Cutting planes from counting electrons and coupling spins: 3 electrons in 6 orbitals of BeN at 2.95 Å

BeN, with its nuclei 2.95 Å apart along z. We keep 3 electrons in 6 localized ROHF/cc-pVDZ orbitals of the doublet, and freeze the other 8. Filled in the mean field: 1 = s(Be). Half filled: 2 = py(N). Empty: 3 = py(Be), 4 = px(Be), 5 = pz(Be), 6 = pz(N).

H = Σ h_pq E_pq + ½ Σ (pq|rs)(E_pq E_rs − δ_qr E_ps), where E_pq = a_p†a_q + b_p†b_q, and a and b annihilate up and down electrons. Our bounds are for this finite model, defined by these rounded integrals, with h_pq = h_qp, (pq|rs) = (qp|rs) = (rs|pq) and all others zero. All energies are in millihartree.
h11 = −849, h22 = −904, h33 = −686, h44 = −685, h55 = −701, h66 = −899, h15 = −48, h16 = 41, h23 = −5, h56 = 39
(11|11) = 340, (11|22) = 187, (11|33) = 339, (11|44) = 339, (11|55) = 343, (11|66) = 200, (22|22) = 701, (22|33) = 169, (22|44) = 168, (22|55) = 188, (22|66) = 636, (33|33) = 365, (33|44) = 327, (33|55) = 330, (33|66) = 178, (44|44) = 365, (44|55) = 330, (44|66) = 179, (55|55) = 372, (55|66) = 200, (66|66) = 715
(12|12) = 1, (13|13) = 71, (14|14) = 71, (15|15) = 74, (16|16) = 17, (23|23) = 1, (25|25) = 1, (26|26) = 36, (34|34) = 19, (35|35) = 20, (36|36) = 3, (45|45) = 20, (46|46) = 3, (56|56) = 3
(11|15) = 7, (11|16) = 25, (11|23) = 4, (11|56) = 3, (22|15) = 41, (22|16) = −69, (22|23) = −23, (22|56) = 13, (33|15) = 2, (33|16) = 30, (33|23) = 5, (33|56) = 3, (44|15) = 2, (44|16) = 30, (44|23) = 4, (44|56) = 3, (55|15) = −1, (55|16) = 24, (55|23) = 4, (55|56) = 1, (66|15) = 44, (66|16) = −78, (66|23) = −20, (66|56) = 15
(12|13) = 3, (12|26) = −5, (12|35) = 1, (12|36) = 1, (13|25) = 2, (13|26) = −1, (13|36) = 14, (14|46) = 14, (15|16) = −7, (15|56) = 9, (16|23) = 3, (16|56) = −1, (23|56) = −1, (25|26) = 1, (25|35) = 1, (26|35) = −1, (26|36) = −2

How far can a lower bound on the energy E of the lowest doublet be raised by linear inequalities that can be derived by hand, with no new matrix conditions? The variational 2-RDM (two-electron reduced density matrix) lower bound, or bootstrap, is a semidefinite program. Its unknowns are the one- and two-body moments (expectation values), and it minimizes ⟨H⟩ under conditions that the true state meets. The moments that it finds, the minimizer, need not be those of any state. They can be taken real, and averaged over spin rotations and the changes of orbitals' signs that leave H unchanged. For an open shell, averaging over rotations makes the program smaller but the bound weaker. We start with the sum rules ⟨N⟩ = 3, ⟨E_pq N⟩ = 3⟨E_pq⟩ and ⟨S²⟩ = ¾, and with ⟨O†O⟩ ≥ 0 for every O that removes two electrons (the P condition), adds two (Q) or moves one (G). At each step we try several further conditions, and keep the cheapest that gains at least two thirds as much as the best.

For orbital 1, say, n1 = E11, q1 = n1 − 1, S1 is its spin, and s1 and d1 project on single and double occupation. A configuration lists the number of electrons in each orbital. The upper bound comes from a trial state, here the lowest doublet eigenvector, at −1929.994. Its main configurations, with their weights rounded down, are 210000 90.2%, 010020 3.3%, 012000 2.9%, 010200 2.9%, 010011 0.31%, 110001 0.06%. Numbers are computed in floating point unless they are called proved. Proved bounds are rounded outwards. Unproved energies and gains can be off by 1 in their last digit, as we round them so that they add up. Working uses the printed numbers, an expectation value given without working uses the unrounded moments, and a 0 may be a small number rounded.

Step 1. P, Q and G give −1933.410, which leaves a gap of 3.416. We show a few of the moments, rounded, in units of 10⁻⁴. We mostly pick ones that differ a lot from the trial state's, or that a test below depends on.
moment | meaning | trial state | minimizer
d6 | pz(N) doubly occupied | 2 | 81
n6 | electrons in pz(N) | 50 | 2495
q2 | excess electrons in py(N) | −6 | −2127
q2n6 | excess electrons in py(N) times electrons in pz(N) | −7 | −2252
S1·S2 | spin correlation of s(Be) and py(N) | 1 | 169
S1·S6 | spin correlation of s(Be) and pz(N) | −6 | −672
E61 | an electron from s(Be) to pz(N) | 213 | −646
Against the trial state, the minimizer changes the terms of H that move no electrons by +12.92. Among the others, it saves most on moving an electron from s(Be) to pz(N) (−12.53), then an electron from pz(Be) to pz(N) (−4.15).

To find the numbered tests, we scan thousands of simple inequalities at the minimizer, and pick a few that it breaks, favouring short ones with a large estimated gain.

(1) X = q2 + n6, the electrons in py(N) and pz(N) less 1, takes integer values, so X² ≥ X.
⟨X⟩ = ⟨q2 + n6⟩ = −2127 + 2495 = 368
⟨X²⟩ = ⟨1 + n6 − s2 + 2 d6 + 2 q2n6⟩ = 10000 + 2495 − 7872 + 2(81) + 2(−2252) = 281
⟨½X(X − 1)⟩ = ½(281) − ½(368) = −43.5, which is impossible. The trial state gives 2.7.

(2) While py(N) holds one electron, the other orbitals have spin 0 or 1, to make ½ in all. Then S2·S = ½(S² + S2² − (S − S2)²) is ¾ or −¼. So S2·S ≤ ¾ s2.
⟨S2·S⟩ = ⟨¾ s2 + S1·S2 + S2·S3 + S2·S4 + S2·S5 + S2·S6⟩ = ¾(7872) + 169 + (−33) + 28 + 130 + 26 = 6224
⟨¾ s2 − S2·S⟩ = ¾(7872) − 6224 = −320, which is impossible. The trial state gives 5.8.

(3) An odd number of electrons in pz(N) leaves a net spin. With Y = n6 − 1 and T = 2 S1 + S6, Y + 2Tz is odd, so its square is at least 1, and averaging over rotations gives 3Y² + 4T² ≥ 3.
⟨Y²⟩ = ⟨1 − n6 + 2 d6⟩ = 10000 − 2495 + 2(81) = 7667
⟨T²⟩ = ⟨3 s1 + ¾ s6 + 4 S1·S6⟩ = 3(682) + ¾(2332) + 4(−672) = 1107
⟨3Y² + 4T² − 3⟩ = 3(7667) + 4(1107) − 30000 = −2571, which is impossible. The trial state gives 105.

A triangle inequality says that the probabilities of an occupation pattern on three spin orbitals and of its opposite have a nonnegative sum.
A condition's cost is its number of Lagrange multipliers: one for an equation or inequality, and r(r + 1)/2 for each spin block with r rows, which makes 2034 for P, Q and G. Its gain is the rise in the bound when we add it and solve again.
condition | cost | gain
(1) alone | 1 | 0.081
(2) alone | 1 | 0.271
(3) alone | 1 | 0.086
(2) for every choice of orbitals | 6 | 0.276
(1) for every choice of orbitals | 15 | 0.081
(3) for every choice of orbitals | 30 | 0.106
all triangle inequalities | 440 | 0.106
We keep (2) alone, and the gap falls to 3.145.

Step 2.
moment | meaning | trial state | minimizer
n6 | electrons in pz(N) | 50 | 2468
n4n6 | electrons in px(Be) times electrons in pz(N) | 0 | 547
q2n6 | excess electrons in py(N) times electrons in pz(N) | −7 | −2221
S2·S3 | spin correlation of py(N) and py(Be) | 0 | −71
E61 | an electron from s(Be) to pz(N) | 213 | −583

(4) An orbital that is empty or doubly occupied acts as a spin ½ (Anderson's pseudospin), which adding a pair flips. W = ¼[(n4 − 1)(n6 − 1) + (E46² + E64²)] is a product of the pseudospins of px(Be) and pz(N). It is ¼ or −¾ if neither is singly occupied, and otherwise 0. So W ≤ ¼(1 − s6).
⟨¼(1 − s6) − W⟩ = ⟨¼ n4 + ½ d6 − ¼ n4n6 − ½ E64²⟩ = ¼(570) + ½(73) − ¼(547) − ½(198) ≈ −57, which is impossible. The trial state gives 121. Mixing in 57/178 ≈ 32% of the trial state would repair it, so alone it can close at most that much of the gap.

(5) The spin of py(N) can couple to py(Be) only while that holds one electron, and S2·S3 is −¾ in a singlet and ¼ in a triplet. So S2·S3 ≥ −¾ s3.
⟨¾ s3 + S2·S3⟩ = ¾(29) + (−71) ≈ −49, which is impossible. The trial state gives 7.1.

(6) An odd number of electrons in px(Be) and pz(Be) leaves a net spin. With Y = 2 q2 + n4 + n5 + 2 n6 − 1 and T = S4 + S5, Y + 2Tz is odd, so 3Y² + 4T² ≥ 3.
⟨Y²⟩ = ⟨5 − 4 q2 − n4 − n5 − 4 s2 + 2 d4 + 2 d5 + 8 d6 + 4 q2n4 + 4 q2n5 + 8 q2n6 + 2 n4n5 + 4 n4n6 + 4 n5n6⟩ = 50000 − 4(−2080) − 570 − 831 − 4(7919) + 2(285) + 2(338) + 8(73) + 4(−556) + 4(−275) + 8(−2221) + 2(3) + 4(547) + 4(241) = 9139
⟨T²⟩ = ⟨¾ s4 + ¾ s5 + 2 S4·S5⟩ = ¾(0) + ¾(155) + 2(0) ≈ 116
⟨3Y² + 4T² − 3⟩ = 3(9139) + 4(116) − 30000 = −2119, which is impossible. The trial state gives 435. So alone it can close at most 2119/2554 ≈ 83% of the gap.

condition | cost | gain
(4) alone | 1 | 0.044
(5) alone | 1 | 0.007
(6) alone | 1 | 0.477
(4) for every choice of orbitals | 30 | 0.057
(5) for every choice of orbitals | 30 | 0.007
(3) for every choice of orbitals | 30 | 0.007
all triangle inequalities | 440 | 0.007
The last addition has cut the gain of (3) for every choice of orbitals from 0.106 to 0.007. We keep (6) alone, and the gap falls to 2.668.

Step 3.
moment | meaning | trial state | minimizer
n6 | electrons in pz(N) | 50 | 2190
q2 | excess electrons in py(N) | −6 | −1962
n3n6 | electrons in py(Be) times electrons in pz(N) | 7 | 605
S3·S6 | spin correlation of py(Be) and pz(N) | 0 | 46
E61 | an electron from s(Be) to pz(N) | 213 | −623

(7) An odd number of electrons in pz(N) leaves a net spin. With Y = n6 − 1 and T = 2 S3 + 2 S4 − S6, Y + 2Tz is odd, so 3Y² + 4T² ≥ 3.
⟨Y²⟩ = ⟨1 − n6 + 2 d6⟩ = 10000 − 2190 + 2(78) = 7966
⟨T²⟩ = ⟨3 s3 + 3 s4 + ¾ s6 + 8 S3·S4 − 4 S3·S6 − 4 S4·S6⟩ = 3(28) + 3(5) + ¾(2033) + 8(0) − 4(46) − 4(11) ≈ 1396
⟨3Y² + 4T² − 3⟩ = 3(7966) + 4(1396) − 30000 = −518, which is impossible. The trial state gives 118. So alone it can close at most 518/636 ≈ 81% of the gap.

(8) W = ¼[(n3 − 1)(n6 − 1) + (E36² + E63²)] is a product of the pseudospins of py(Be) and pz(N). It is ¼ or −¾ if neither is singly occupied, and otherwise 0. So W ≤ ¼(1 − s6).
⟨¼(1 − s6) − W⟩ = ⟨¼ n3 + ½ d6 − ¼ n3n6 − ½ E63²⟩ = ¼(620) + ½(78) − ¼(605) − ½(251) ≈ −83, which is impossible. The trial state gives 124. So alone it can close at most 83/207 ≈ 40% of the gap.

(9) The spin of pz(N) can couple to py(Be) only while that holds one electron. So S3·S6 ≤ ¼ s3.
⟨¼ s3 − S3·S6⟩ = ¼(28) − 46 = −39, which is impossible. The trial state gives 2.6.

condition | cost | gain
(7) alone | 1 | 0.027
(8) alone | 1 | 0.104
(9) alone | 1 | 0.039
(4) alone | 1 | 0.137
(7), (8) and (9) | 3 | 0.139
(8) for every choice of orbitals | 30 | 0.212
(9) for every choice of orbitals | 30 | 0.056
(4) for every choice of orbitals | 30 | 0.212
(7) for every choice of orbitals | 60 | 0.027
The last addition has raised the gain of (4) from 0.044 to 0.137. We keep (8) for every choice of orbitals, and the gap falls to 2.456.

Step 4.
moment | meaning | trial state | minimizer
n6 | electrons in pz(N) | 50 | 1823
q2 | excess electrons in py(N) | −6 | −1597
S2·S3 | spin correlation of py(N) and py(Be) | 0 | −136
S2·S5 | spin correlation of py(N) and pz(Be) | −4 | 86
E61 | an electron from s(Be) to pz(N) | 213 | −480
Against the trial state, the minimizer changes the terms of H that move no electrons by +9.58. Among the others, it saves most on moving an electron from s(Be) to pz(N) (−9.08), then an electron from pz(Be) to pz(N) (−3.36).

(10) The spin of py(Be) can't pair fully with py(N) and pz(N) at once. They have spin j ≤ 1, and its product with a spin ½ is at least −(j + 1)/2. So S3·(S2 + S6) ≥ −s3.
⟨s3 + S2·S3 + S3·S6⟩ = 30 + (−136) + 46 = −60, which is impossible. The trial state gives 9.3.

(11) W = S2·S3 − S3·S6 vanishes unless py(Be) has an unpaired electron. If only orbital 2 has one too, W ≥ −¾, and if only 6 has, W ≥ −¼. If both have, W is 0 in the quartet and ±½√3 in the doublets. So, rounding down, W ≥ −⅞ s3.
⟨⅞ s3 + S2·S3 − S3·S6⟩ = ⅞(30) + (−136) − 46 ≈ −156, which is impossible. The trial state gives 8.6.

(12) The spin of py(N) can couple to pz(Be) only while that holds one electron. So S2·S5 ≤ ¼ s5.
⟨¼ s5 − S2·S5⟩ = ¼(145) − 86 ≈ −50, which is impossible. The trial state gives 13. So alone it can close at most 50/63 ≈ 79% of the gap.

condition | cost | gain
(10) alone | 1 | 0.006
(11) alone | 1 | 0.031
(12) alone | 1 | 0.005
(4) alone | 1 | 0.000
(12) for every choice of orbitals | 30 | 0.052
(4) for every choice of orbitals | 30 | 0.000
(10) for every choice of orbitals | 60 | 0.017
(11) for every choice of orbitals | 120 | 0.049
all triangle inequalities | 440 | 0.047
We keep (12) for every choice of orbitals, and the gap falls to 2.404.

Step 5.
moment | meaning | trial state | minimizer
n6 | electrons in pz(N) | 50 | 1796
q2 | excess electrons in py(N) | −6 | −1570
S1·S2 | spin correlation of s(Be) and py(N) | 1 | 102
S2·S3 | spin correlation of py(N) and py(Be) | 0 | −127
E61 | an electron from s(Be) to pz(N) | 213 | −449

(13) Let T = S2 + S3, the spin of py(N) and py(Be), and R = S − T. They must couple to spin ½, so T·S = ½(S² + T² − R²) is 0 if T² = 0, and otherwise has these ranges: T² = ¾, −¼ to ¾; T² = 2, −½ to 1. So T² − T·S ≥ 0.
⟨T·R⟩ = ⟨S1·S2 + S2·S4 + S2·S5 + S2·S6 + S1·S3 + S3·S4 + S3·S5 + S3·S6⟩ = 102 + 0 + 40 + (−16) + 2 + 0 + 0 + 4 = 132
With T·S = T² + T·R, ⟨T² − T·S⟩ = ⟨−T·R⟩ = −132, which is impossible. The trial state gives 6.

(14) Let T = S2 + S3 + S4, the spin of py(N), py(Be) and px(Be), and X = s2 − s3 − s4. If just 2 is singly occupied, X = 1 and a spin is left over, so T² ≥ ¾. Otherwise X ≤ 0. So T² ≥ ¾X.
⟨T² − ¾X⟩ = ⟨(3/2) s3 + (3/2) s4 + 2 S2·S3 + 2 S2·S4 + 2 S3·S4⟩ = (3/2)(17) + (3/2)(0) + 2(−127) + 2(0) + 2(0) = −228.5, which is impossible. The trial state gives 14.3.

condition | cost | gain
(13) alone | 1 | 0.034
(14) alone | 1 | 0.026
(13) for every choice of orbitals | 15 | 0.042
(14) for every choice of orbitals | 60 | 0.026
(11) for every choice of orbitals | 120 | 0.027
all triangle inequalities | 440 | 0.026
We keep (13) alone, and the gap falls to 2.370.

Erdahl's T1 condition is ⟨O†O + OO†⟩ ≥ 0 for any sum O of products of three annihilators. The three-body terms cancel. T2 is like T1, but for products of a creator followed by two annihilators. T2′ extends T2 by letting each of its two squares add its own single annihilators, on any of the same orbitals, to O.
These five additions cost 63, and close 31% of the gap. Leaving out each addition in turn would lose 0.000, 0.663, 0.234, 0.048 and 0.034. So (2) could now be dropped. For comparison, P, Q and G would leave 2.689 with all of T1 at a cost of 2695, or 0.185 with all of T2′ at a cost of 30201. On top of all of T2′, our inequalities would still gain 0.027, so it doesn't imply them all.

For the member of the multiplet with Sz = S, which S₊ annihilates, instead of the average over rotations, P, Q and G alone would cost 5772 and leave an energy gap of 0.409.

For the conditions that we kept, the Lagrange multipliers write H as a constant plus terms with nonnegative expectation values (a sum-of-squares certificate, too long to print). Rounding them and the trial state, checking in exact arithmetic and rounding the result outwards proves −1932.364 ≤ E ≤ −1929.994.
Evaluating the certificate in the trial state shows where the remaining gap is, rounded so as to add up: 0.654 in P, 0.883 in G, 0.001 in (2), 0.216 in (6), 0.590 in (8) for every choice of orbitals, 0.009 in (12) for every choice of orbitals and 0.017 in (13). The other condition has under 0.001.